The Neumann gap of a polyomino of 15 squares

· · A · · · ·
· · B · · · ·
· · C D E F G
H I J K L · ·
· · · M N · ·
· · · · O · ·

With ∂ψ/∂n = 0 on the boundary of these 15 unit squares, the continuum −∇² has λ₁ = 0. Bound λ₂. Where does the comparison with a graph lose?

Bounds are rounded outwards (lower ones down, upper ones up). Widths come from the printed bounds.

Let m be the mean of ψ on a square. Over adjacent pairs, Σ(m − m′)² ≤ ∫|∇ψ|², and the variance within the squares is at most ∫|∇ψ|²/π². Adding the variances between and within them gives 1/λ₂ ≤ 1/a + 1/π², where a is the gap of the squares' graph Laplacian.

Dropping JK, KL and MN leaves a tree. Join every pair of squares by its path. By Cauchy–Schwarz, 15/a is at most the largest total length of the paths through one link.

link | smaller side | sizes | each side's summed distances to it | total length
CD | ABCHIJ | 6, 9 | 9, 18 | 6×9 + 9×9 + 6×18 = 243
DE | EFGLNO | 6, 9 | 9, 18 | 6×9 + 9×9 + 6×18 = 243
CJ | HIJ | 3, 12 | 3, 30 | 3×12 + 12×3 + 3×30 = 162
EL | LNO | 3, 12 | 3, 30 | 3×12 + 12×3 + 3×30 = 162
IJ | HI | 2, 13 | 1, 42 | 2×13 + 13×1 + 2×42 = 123
LN | NO | 2, 13 | 1, 42 | 2×13 + 13×1 + 2×42 = 123
BC | AB | 2, 13 | 1, 33 | 2×13 + 13×1 + 2×33 = 105
EF | FG | 2, 13 | 1, 33 | 2×13 + 13×1 + 2×33 = 105
DK | KM | 2, 13 | 1, 30 | 2×13 + 13×1 + 2×30 = 99
HI | H | 1, 14 | 0, 55 | 14 + 55 = 69
NO | O | 1, 14 | 0, 55 | 14 + 55 = 69
AB | A | 1, 14 | 0, 46 | 14 + 46 = 60
FG | G | 1, 14 | 0, 46 | 14 + 46 = 60
KM | M | 1, 14 | 0, 43 | 14 + 43 = 57

So a ≥ 5/81 and λ₂ ≥ 0.0613. The full Laplacian has the diagonal (1, 2, 3, 3, 3, 2, 1, 1, 2, 3, 4, 3, 2, 3, 1). With 0.214 taken off it, the pivots are 0.786, 0.514, 0.839, 1.59, 2.16, 1.32, 0.030, 0.786, 0.514, −3.87, 5.35, 1.25, 1.60, 1.29, 0.011. Only J's is negative, so a > 0.214 and λ₂ ≥ 0.209. From above, try a bilinear ψ with these corner values:

  ·   · −16 −16   ·   ·   ·   ·
  ·   · −14 −14   ·   ·   ·   ·
  ·   · −10  −7   4  13  20  23
−18 −16  −9  −3   4  11  20  23
−18 −16 −10   0   5   6   ·   ·
  ·   ·   ·   4   6   7   ·   ·
  ·   ·   ·   ·   7   7   ·   ·

Summed from A to O, ∫|∇ψ|² = (24 + 204 + 168 + 526 + 394 + 394 + 54 + 24 + 256 + 406 + 244 + 156 + 120 + 12 + 4)/6 = 1493/3, ∫ψ² = (8112 + 4656 + 1974 + 268 + 2500 + 9412 + 16668 + 10416 + 5980 + 1288 + 202 + 1590 + 564 + 1302 + 1642)/36 = 33287/18 and ∫ψ = 3/4. Without its mean, ψ gives λ₂ ≤ 0.270. On triangles of diameter h, Crouzeix–Raviart elements with Liu's correction, and conforming linear ones, give these lower and upper bounds:

h | edges | lower | upper | width/upper | time
1 | 103 | 0.228 | 0.271 | 16% | 6 ms
1/2 | 386 | 0.240 | 0.257 | 6.6% | 10 ms
1/4 | 1492 | 0.2446 | 0.2510 | 2.5% | 20 ms
1/8 | 5864 | 0.2465 | 0.2490 | 1.0% | 0.2 s (also bounding λ₃ to λ₆)

Test each step on an accurate normalized trial state, of energy 0.2477 (uncertified). Its Σ(m − m′)² is 0.2144, which is 87% of that energy. Its means carry 98.1% of the norm, and their Rayleigh quotient on the graph is 0.219, against a ≈ 0.214. The largest jumps in m are 0.18 at EF, 0.18 at DE, 0.17 at JK and 0.16 at CD.